Casimir bounds for spins 1/2 on a polyhedron of 10 triangles and 3 quadrilaterals

All 10 sites have spin s = 1/2. H = Σ J Sᵢ·Sⱼ over 21 bonds:
J = 1 on the path 1–2–…–10, 1–6, 1–7, 2–6, 2–7, 3–9, 4–6, 4–8, 5–8, 6–8, 7–9, 7–10, 8–10
Bound E₀, the lowest of its 1024 energies, by splitting H into solvable pieces.

Bounds are rounded outwards (lower ones down, upper ones up). Gaps, the slack and its shares come from the printed numbers.

If H is a sum of pieces, E₀ is at least the sum of their lowest eigenvalues. S(A) sums the spins on the sites A, so S(A)² = Σ s(s+1) + 2Σ Sᵢ·Sⱼ. Two such spins of sizes a and b, coupled to c (written a ⊗ b → c), have S(A)·S(B) = [c(c+1) − a(a+1) − b(b+1)]/2. Images are under the 6 symmetries generated by (4 9)(5 10)(6 7) and (1 5)(2 4)(7 8).

Minimizing each bond, E₀ ≥ −21×(1/2)×(1/2 + 1) = −15.75. That would need S₆·S(1,2,4,5,7,8) = −6×0.75 = −4.5, below its minimum −2.

A star is a site with some of its neighbours. A linear program shares the couplings among stars:
  0.5 S₆·S(1,2,4,5,7,8) ≥ −0.5×(1/2)×(3 + 1) = −1; likewise S₇·S(1,2,6,8,9,10) and S₈·S(4,5,6,7,9,10)
  0.5 S₂·S(1,3,6,7) ≥ −0.5×(1/2)×(2 + 1) = −0.75; likewise S₄·S(3,5,6,8) and S₉·S(3,7,8,10)
  0.5 S₁·S(2,6,7) ≥ −0.5×(1/2)×(3/2 + 1) = −0.625; likewise S₅·S(4,6,8) and S₁₀·S(7,8,9)
  0.5 S₃·S(2,4,9) ≥ −0.5×(1/2)×(3/2 + 1) = −0.625
Pairs in several pieces get their full J: 2×0.5 = 1 on 1–2, 1–6, 2–3, 2–6, 6–7 (and pairs equivalent by symmetry). So E₀ ≥ −3×1 − 3×0.75 − 3×0.625 − 0.625 = −7.75. No weights do better: ⟨Sᵢ·Sⱼ⟩ = −7/12 on 1–2, 4–5, 9–10; −1/3 on 1–6, 1–7, 5–6, 5–8, 7–10, 8–10; −5/12 on 2–3, 3–4, 3–9, 6–7, 6–8, 7–8; −0.25 on 2–6, 2–7, 4–6, 4–8, 7–9, 8–9 obeys all such inequalities at this energy. But it makes S(1,2,6,7)² = 3 + 2×(−7/12 − 2×1/3 − 2×0.25 − 5/12) = −4/3, below its minimum 0.

Adding triangles and tetrahedra:
  0.5 S(1,2,6,7)² ≥ 0; likewise S(4,5,6,8)² and S(7,8,9,10)²
  S₃·S(2,4,9) ≥ −(1/2)×(3/2 + 1) = −1.25
Subtract the squares' s(s+1) terms, 6×0.75 = 4.5. So E₀ ≥ −1.25 − 4.5 = −5.75. Bicliques such as S(6,7)·S(1,2,8) gain nothing.

S(A)², S(B)² and S(A)·S(B) commute, so mixed pieces are solvable too, bonded or not:
  0.12 S(1,5,10)·S(2,3,4,6,7,8,9) + 0.02 S(1,5,10)² + 0.1 S(2,3,4,6,7,8,9)² is least at 3/2 ⊗ 3/2 → 0: 0.12×(−3.75) + 0.02×3.75 + 0.1×3.75 = 0
  −0.04 S(1,2)·S(4,5,8,9,10) + 0.01 S(1,2)² + 0.02 S(4,5,8,9,10)² is least at 1 ⊗ 1/2 → 3/2: −0.04×0.5 + 0.01×2 + 0.02×0.75 = 0.015 [3 images]
  −0.28 S₃·S(1,5,6,7,8,10) + 0.04 S(1,5,6,7,8,10)² is least at 1/2 ⊗ 1 → 3/2: −0.28×0.5 + 0.04×2 = −0.06
  0.38 S₆·S(1,2,4,5,7,8) + 0.05 S(1,2,4,5,7,8)² is least at 1/2 ⊗ 1 → 1/2: 0.38×(−1) + 0.05×2 = −0.28 [3 images]
  −0.18 S(1,2,6)·S(8,9,10) + 0.06 S(1,2,6)² + 0.06 S(8,9,10)² is least at 3/2 ⊗ 3/2 → 3: −0.18×2.25 + 0.06×3.75 + 0.06×3.75 = 0.045 [3 images]
  0.16 S(1,2)·S(3,6,7) + 0.17 S(1,2)² + 0.02 S(3,6,7)² is least at 1 ⊗ 3/2 → 1/2: 0.16×(−2.5) + 0.17×2 + 0.02×3.75 = 0.015 [3 images]
  0.64 S₃·S(2,4,9) − 0.04 S(2,4,9)² is least at 1/2 ⊗ 3/2 → 1: 0.64×(−1.25) − 0.04×3.75 = −0.95
Pairs in several pieces get their full J: 0.34 + 3×0.12 + 2×0.1 + 2×0.04 + 0.02 = 1 on 1–2; 0.16 + 0.12 − 0.28 = 0 on 1–3; 0.12 + 0.1 + 0.04 − 2×0.04 − 0.18 = 0 on 1–4; 0.1 + 0.08 + 2×0.04 − 2×0.04 − 0.18 = 0 on 1–5; 0.38 + 0.16 + 2×0.12 + 0.1 + 0.08 + 0.04 = 1 on 1–6; 0.12 + 2×0.1 + 0.08 − 0.04 − 2×0.18 = 0 on 1–8; 0.64 + 0.2 + 0.16 = 1 on 2–3; 0.2 + 0.1 + 0.04 − 2×0.04 − 0.08 − 0.18 = 0 on 2–4; 0.38 + 0.2 + 0.16 + 0.12 + 0.1 + 0.04 = 1 on 2–6; 0.2 + 2×0.1 − 0.04 − 2×0.18 = 0 on 2–8; 0.2 + 2×0.04 − 0.28 = 0 on 3–6; 2×0.38 + 0.2 + 0.1 + 0.08 + 0.04 − 0.18 = 1 on 6–7 (and pairs equivalent by symmetry). Subtract the squares' s(s+1) terms, 4.42×0.75 = 3.315. So E₀ ≥ 3×0.015 − 0.06 − 3×0.28 + 3×0.045 + 3×0.015 − 0.95 − 3.315 = −4.94.

Any state's mean energy bounds E₀ from above. A collinear state with 3, 6, 7, 8 down frustrates 1–2, 4–5, 6–7, 6–8, 7–8, 9–10 and gives −15×0.25 + 6×0.25 = −2.25. In a coupled state Sᵢ acts as gᵢS(A) (projection theorem), with g = 1 at first. Joining A to B adds the energy K times the product S(A)·S(B), where K = Σ J gᵢgⱼ over the bonds between them:
  Align S(3,8) to 1: g = 1/2.
  Align S(4,9) to 1: g = 1/2.
  S₅ with S₆, 1/2 ⊗ 1/2 → 0: product (0 − 0.75 − 0.75)/2 = −0.75, K = 1, energy −0.75.
  S₁ with S₂, 1/2 ⊗ 1/2 → 0: product (0 − 0.75 − 0.75)/2 = −0.75, K = 1, energy −0.75.
  S₇ with S₁₀, 1/2 ⊗ 1/2 → 0: product (0 − 0.75 − 0.75)/2 = −0.75, K = 1, energy −0.75.
  S(3,8) with S(4,9), 1 ⊗ 1 → 0: product (0 − 2 − 2)/2 = −2, K = 4×1×(1/2)×(1/2) = 1, energy −2.
So E₀ ≤ −3×0.75 − 2 = −4.25, with S = 0.

method | certified E₀ | relative gap to −4.5601
21 bonds | ≥ −15.7500 | 245%
+ 220 stars | ≥ −7.7500 | 70%
+ 16 triangles and tetrahedra | ≥ −5.7500 | 26%
+ 21 bicliques | ≥ −5.7500 | 26%
15 pieces as above | ≥ −4.9400 | 8.3%
best mixed pieces found (0.2 s) | ≥ −4.9186 | 7.9%
SDP, ⟨O†O⟩ ≥ 0 for O linear in the spins (12 moments, <0.1 s) | ≥ −6.7501 | 48%
SDP, O quadratic (132 moments, 0.1 s) | ≥ −4.6756 | 2.5%
collinear | ≤ −2.2500 | 51%
coupled | ≤ −4.2500 | 6.8%
diagonalization (blocks ≤ 90, <0.1 s) | −4.5602 to −4.5601 | 0

Uncertified ⟨Sᵢ·Sⱼ⟩, averaged over images, in the ground state (coupled state in brackets): −0.239 (−0.250) on 1–2, −0.232 (−0.250) on 1–6, −0.391 (−0.333) on 2–3, −0.171 (−0.167) on 2–6, −0.082 (0.000) on 6–7. The last split's slack, −4.5601 + 4.94 = 0.3799, divides among its pieces by how far their means in that state (from unrounded correlations) exceed their minima:
piece | mean | minimum | share with images
−0.18 S(1,2,6)·S(8,9,10) + 0.06 S(1,2,6)² + 0.06 S(8,9,10)² | 0.0824 | 0.045 | 30%
0.38 S₆·S(1,2,4,5,7,8) + 0.05 S(1,2,4,5,7,8)² | −0.254 | −0.28 | 21%
0.16 S(1,2)·S(3,6,7) + 0.17 S(1,2)² + 0.02 S(3,6,7)² | 0.0395 | 0.015 | 19%
0.64 S₃·S(2,4,9) − 0.04 S(2,4,9)² | −0.885 | −0.95 | 17%
−0.04 S(1,2)·S(4,5,8,9,10) + 0.01 S(1,2)² + 0.02 S(4,5,8,9,10)² | 0.0286 | 0.015 | 11%
−0.28 S₃·S(1,5,6,7,8,10) + 0.04 S(1,5,6,7,8,10)² | −0.049 | −0.06 | 3%
0.12 S(1,5,10)·S(2,3,4,6,7,8,9) + 0.02 S(1,5,10)² + 0.1 S(2,3,4,6,7,8,9)² | 0 | 0 | 0%
Rounding makes the shares total 101%.

Diagonalization finds S = 0 for the ground state. It puts other total spins, led by 1, above −4.3368, so at least 0.2233 higher.